A correlation in the repulsive lattice gas on a three-dimensional net with coordination 5

The infinite net has sites A and B in each cell (x,y,z). The bonds are A–A(0,1,0), A–B, A–B(0,0,−1), A–B(−1,1,0), B–B(1,0,0) and their translates, where a bare letter means cell 0. Each site holds n = 0 or 1 particles. The Boltzmann weight has a factor (2/5)^(nᵢnⱼ) for each bond and (2/3)^nᵢ for each site. Bound ⟨nᵢnⱼ⟩ on sites B and B(1,0,0), averaged over the lattice's symmetries, in any periodic Gibbs state.

Bounds are rounded outwards (lower ones down, upper ones up), and the gaps between them come from the printed numbers.

Averaging over lattice symmetries keeps a state Gibbs. In a Gibbs state any finite set of free sites has Boltzmann probabilities given its boundary (the Dobrushin–Lanford–Ruelle equations), but the boundary's distribution is unknown. So any quantity's average lies between its least and greatest conditional mean, and terms that average to zero by symmetry may be added to it first. The tables give these conditional means, with one boundary state for each distinct row of means, and in each ⟨X⟩ is the wanted average.

Let site 0 = A be free, with the boundary 1 = A(0,1,0), 2 = A(0,−1,0), 3 = B, 4 = B(0,0,−1), 5 = B(−1,1,0). Take X = (n₀n₁ + n₀n₂)/2, Y = n₀, V = (n₁ + n₂)/2 and W = (n₁ + n₂ + n₃ + n₄ + n₅)/5. By symmetry ⟨Y⟩ = ⟨V⟩ and ⟨Y⟩ = ⟨W⟩.
boundary | odds 0:1 | X | Y | V | W | X + (1/75)(Y − V) − (1/117)(Y − W) | X + (5/26)(Y − V) − (1/14)(Y − W)
00000 | 3:2 | 0 | 2/5 | 0 | 0 | 28/14625 | 0.048
00001 | 15:4 | 0 | 4/19 | 0 | 1/5 | 0.003 | 0.040
00011 | 75:8 | 0 | 8/83 | 0 | 2/5 | 0.004 | 0.040
00111 | 375:16 | 0 | 16/391 | 0 | 3/5 | 0.005 | 0.048
01000 | 15:4 | 2/19 | 4/19 | 1/2 | 1/5 | 0.101 | 0.04884
01001 | 75:8 | 4/83 | 8/83 | 1/2 | 2/5 | 0.045 | −0.008
01011 | 375:16 | 8/391 | 16/391 | 1/2 | 3/5 | 0.019 | −0.028
01111 | 1875:32 | 16/1907 | 32/1907 | 1/2 | 4/5 | 0.009 | −0.029
11000 | 75:8 | 8/83 | 8/83 | 1 | 2/5 | 0.087 | −0.056
11001 | 375:16 | 16/391 | 16/391 | 1 | 3/5 | 0.033 | −0.104
11011 | 1875:32 | 32/1907 | 32/1907 | 1 | 4/5 | 0.010 | −0.116
11111 | 9375:64 | 64/9439 | 64/9439 | 1 | 1 | 0.002 | −0.113
X + (1/75)(Y − V) − (1/117)(Y − W) is least at 00000, so ⟨X⟩ ≥ 28/14625. X + (5/26)(Y − V) − (1/14)(Y − W) is greatest at 01000, so ⟨X⟩ ≤ 0.0489.

Using every such identity gives a linear program for the boundary states' probabilities. Each row below adds one set of free sites, which replaces any that it contains. Gaps are relative to |⟨nᵢnⱼ⟩|, which is 0.0265 at the last row's midpoint.
region added | unknowns | ⟨nᵢnⱼ⟩ ≥ | ⟨nᵢnⱼ⟩ ≤ | gap | time
each single site | 20 | 0.001 | 0.049 | 181% | <0.01 s
A, A(0,1,0) | 136 | 0.020 | 0.042 | 83% | 0.02 s
B(0,0,−1), A | 212 | 0.020 | 0.037 | 64% | 0.03 s
A, B(−1,1,0) | 348 | 0.020 | 0.034 | 53% | 0.08 s
A, B(−1,1,0), A(0,1,0) | 1,100 | 0.0225 | 0.0314 | 34% | 0.8 s
A, A(0,1,0), A(0,2,0) | 2,156 | 0.0231 | 0.0298 | 25% | 6 s

In row 4, the range is [0.0001, 0.071] from one region and its own symmetries alone, [0.018, 0.053] with identities between single sites and [0.020, 0.035] with those between pairs. The largest shifts, in total variation, that each neighbour alone can cause in a site's distribution sum to as much as 5×18/95 ≈ 0.947, so Dobrushin's criterion proves the Gibbs state unique. With the weight (2/5)^(nᵢnⱼ) changed to w^(nᵢnⱼ), row 4 gives [0.004, 0.015] at w = 1/6, [0.009, 0.021] at w = 1/4, [0.047, 0.057] at w = 3/5 and [0.077, 0.083] at w = 3/4.